Order of two Bloch levels at Γ in a tetragonal lattice with space group P4/n

A particle in the infinite continuum has H = −∇² + V, with

V = −3 C₁ + 3 C₂
C₁ = cos 2x cos z + cos 2y cos z
C₂ = sin(2x − y) sin z − sin(x + 2y) sin z

The coordinates are the phases bᵢ·r of the cell's reciprocal basis, so ∇² = ∂x² + ∂y² + 1.5∂z², with energies in units of ħ²b₁²/2m. Reciprocal vectors G = (h, j, l) have integer entries, and |G|² = h² + j² + 1.5l².

At Bloch vector k = (0, 0, 0), sector A is odd under (x, y, z) → (−x, −y, −z) and (−y, x + π, −z). Sector B is odd under (−x, −y, −z) and (−y + π, x, z). Bound their lowest levels, E_A and E_B, and Δ = E_B − E_A.

Bounds are rounded outwards (lower ones down, upper ones up), and each term in a sum's upper bound is rounded up. Percentages, and bounds on Δ for this V, come from the printed numbers.

Term by term V ≥ −(3×2 + 3×2) = −12, and subdividing the cell proves V ≥ v = −8.49.

Sector A has symmetrized waves of kinetic energy 1, 1.5, 2.5, …, of which nine are needed.

function | kinetic energy t | mean square
f₁ = sin x + sin y | 1 | 1
f₂ = sin x cos z + sin y cos z | 2.5 | 1/2
f₃ = sin x sin y sin z | 3.5 | 1/8
f₄ = cos 2x sin z + cos 2y sin z | 5.5 | 1/2
f₅ = sin(2x + y) cos z + sin(x − 2y) cos z | 6.5 | 1/2
f₆ = sin(2x − y) cos z − sin(x + 2y) cos z | 6.5 | 1/2
f₇ = cos 2x cos 2y sin z | 9.5 | 1/8
f₈ = sin 3x cos z + sin 3y cos z | 10.5 | 1/2
f₉ = cos(3x − y) sin z − cos(x + 3y) sin z | 11.5 | 1/2

C₁f₁ = −(1/2) f₂ + (1/2) f₅ − (1/2) f₆ + (1/2) f₈
C₂f₁ = f₃ − (1/2) f₄ + f₇ − (1/2) f₉
Vf₁ = 1.5 f₂ + 3 f₃ − 1.5 f₄ − 1.5 f₅ + 1.5 f₆ + 3 f₇ − 1.5 f₈ − 1.5 f₉

So f₁ has energy θ = 1, and squared couplings (after normalization) w₂ = 1.5²/2 = 1.125, w₃ = 3²/8 = 1.125, w₄ = 1.5²/2 = 1.125, w₅ = 1.5²/2 = 1.125, w₆ = 1.5²/2 = 1.125, w₇ = 3²/8 = 1.125, w₈ = 1.5²/2 = 1.125 and w₉ = 1.5²/2 = 1.125. W = V − v is nonnegative with mean 8.49 in f₁, so Cauchy–Schwarz gives W ≥ |Wf₁⟩⟨Wf₁|/⟨f₁, Wf₁⟩ (Aronszajn). This rank-one term lifts the lowest level of −∇² + v from −7.49 to at least E, for any E between that and the next level, −6.99, at which Σ w/(t + v − E) ≤ 8.49²/(E + 7.49) − 8.49. At E = −7 the left side is 1.125/1.01 + 1.125/2.01 + 1.125/4.01 + 2.25/5.01 + 1.125/8.01 + 1.125/9.01 + 1.125/10.01 ≤ 1.114 + 0.560 + 0.281 + 0.450 + 0.141 + 0.125 + 0.113 = 2.784 and the right is at least 138.612, so E_A ≥ −7. V averages 0 in f₂, so f₁ + u f₂ has energy (1 + 1.5 u + 1.25 u²)/(1 + 0.5 u²), and u = −0.73 gives E_A ≤ 0.46.

Sector B starts at t = 1, 2.5, 3.5, …, of which nine are needed.

function | t | mean square
g₁ = sin x − sin y | 1 | 1
g₂ = sin x cos z − sin y cos z | 2.5 | 1/2
g₃ = cos x cos y sin z | 3.5 | 1/8
g₄ = cos 2x sin z − cos 2y sin z | 5.5 | 1/2
g₅ = sin(2x + y) cos z − sin(x − 2y) cos z | 6.5 | 1/2
g₆ = sin(2x − y) cos z + sin(x + 2y) cos z | 6.5 | 1/2
g₇ = sin 2x sin 2y sin z | 9.5 | 1/8
g₈ = sin 3x cos z − sin 3y cos z | 10.5 | 1/2
g₉ = cos(3x − y) sin z + cos(x + 3y) sin z | 11.5 | 1/2

C₁g₁ = −(1/2) g₂ − (1/2) g₅ + (1/2) g₆ + (1/2) g₈
C₂g₁ = g₃ + (1/2) g₄ − g₇ − (1/2) g₉
Vg₁ = 1.5 g₂ + 3 g₃ + 1.5 g₄ + 1.5 g₅ − 1.5 g₆ − 3 g₇ − 1.5 g₈ − 1.5 g₉

Here θ = 1, and w₂ = 1.5²/2 = 1.125, w₃ = 3²/8 = 1.125, w₄ = 1.5²/2 = 1.125, w₅ = 1.5²/2 = 1.125, w₆ = 1.5²/2 = 1.125, w₇ = 3²/8 = 1.125, w₈ = 1.5²/2 = 1.125 and w₉ = 1.5²/2 = 1.125. Now W has mean 8.49, and E = −6.02 lies between −7.49 and −5.99. The sum is 1.125/0.03 + 1.125/1.03 + 1.125/3.03 + 2.25/4.03 + 1.125/7.03 + 1.125/8.03 + 1.125/9.03 ≤ 37.500 + 1.093 + 0.372 + 0.559 + 0.161 + 0.141 + 0.125 = 39.951, against 8.49²/1.47 − 8.49 ≥ 40.544, so E_B ≥ −6.02. V averages 0 in g₂, so g₁ + u g₂ has energy (1 + 1.5 u + 1.25 u²)/(1 + 0.5 u²), and u = −0.73 gives E_B ≤ 0.46.

So far −6.48 ≤ Δ ≤ 7.46, which leaves the order open. Now let P project on a sector's n functions of least kinetic energy, listed above or not. Ritz's upper bound ignores the rest. Schur's lower bound keeps the couplings to them, but lowers V to −8.49 among them. Aronszajn's lowers W = V + 8.49 ≥ 0 to WP(PWP)⁻¹PW, and also bounds the second level, which Temple's inequality needs.

sector | n | Ritz (upper) | Schur | Aronszajn | Temple | (upper − best lower)/splitting | time
A | 1 | 1.00 | −7.00 | −7.00 | no bound | 1658% | 4 ms
A | 3 | 0.46 | −5.25 | −5.06 | no bound | 1144% | 5 ms
A | 7 | −0.22 | −3.19 | −2.72 | no bound | 518% | 6 ms
A | 16 | −0.89 | −1.42 | −1.33 | −8.52 | 91% | 6 ms
A | 39 | −1.117 | −1.155 | −1.151 | −1.661 | 7.0% | 10 ms
A | 88 | −1.14234 | −1.14323 | −1.14318 | −1.16744 | 0.17% | 23 ms
A | 195 | −1.1430643 | −1.1430691 | −1.1430690 | −1.1433020 | 0.00097% | 89 ms
B | 1 | 1.00 | −6.22 | −6.02 | no bound | 1454% | 4 ms
B | 3 | 0.18 | −4.07 | −3.63 | no bound | 789% | 5 ms
B | 8 | −0.29 | −2.23 | −1.75 | no bound | 302% | 6 ms
B | 18 | −0.58 | −0.76 | −0.74 | −1.54 | 33% | 5 ms
B | 42 | −0.649 | −0.666 | −0.666 | −0.829 | 3.5% | 12 ms
B | 94 | −0.66021 | −0.66048 | −0.66047 | −0.66576 | 0.054% | 28 ms
B | 209 | −0.6604195 | −0.6604208 | −0.6604208 | −0.6604654 | 0.00027% | 0.1 s

Hence 0.4826435 ≤ Δ ≤ 0.4826495, and A is lower. The table's percentages take the splitting as 0.4826465. Among all the levels at this k (uncertified), E_A is band 2 and E_B is band 6.

First-order perturbation theory gives Δ = 0, missing the splitting. Second order gives 1 − 1.125/1.5 − 1.125/2.5 − 1.125/4.5 − 2.25/5.5 − 1.125/8.5 − 1.125/9.5 − 1.125/10.5 ≈ −1.217 for A, which is provably too low, by about 15% of |Δ|. For B it gives 1 − 1.125/1.5 − 1.125/2.5 − 1.125/4.5 − 2.25/5.5 − 1.125/8.5 − 1.125/9.5 − 1.125/10.5 ≈ −1.217, which is provably too low, by about 115% of |Δ|.

With λV in place of V, second order predicts Δ ≈ 0 at every λ.

λ | certified Δ
−1 | [0.482, 0.483]
0.25 | [0.00454, 0.00455]
0.5 | [0.0590, 0.0591]
1 | [0.482, 0.483]
2 | [2.05, 2.06]
4 | [5.72, 5.73]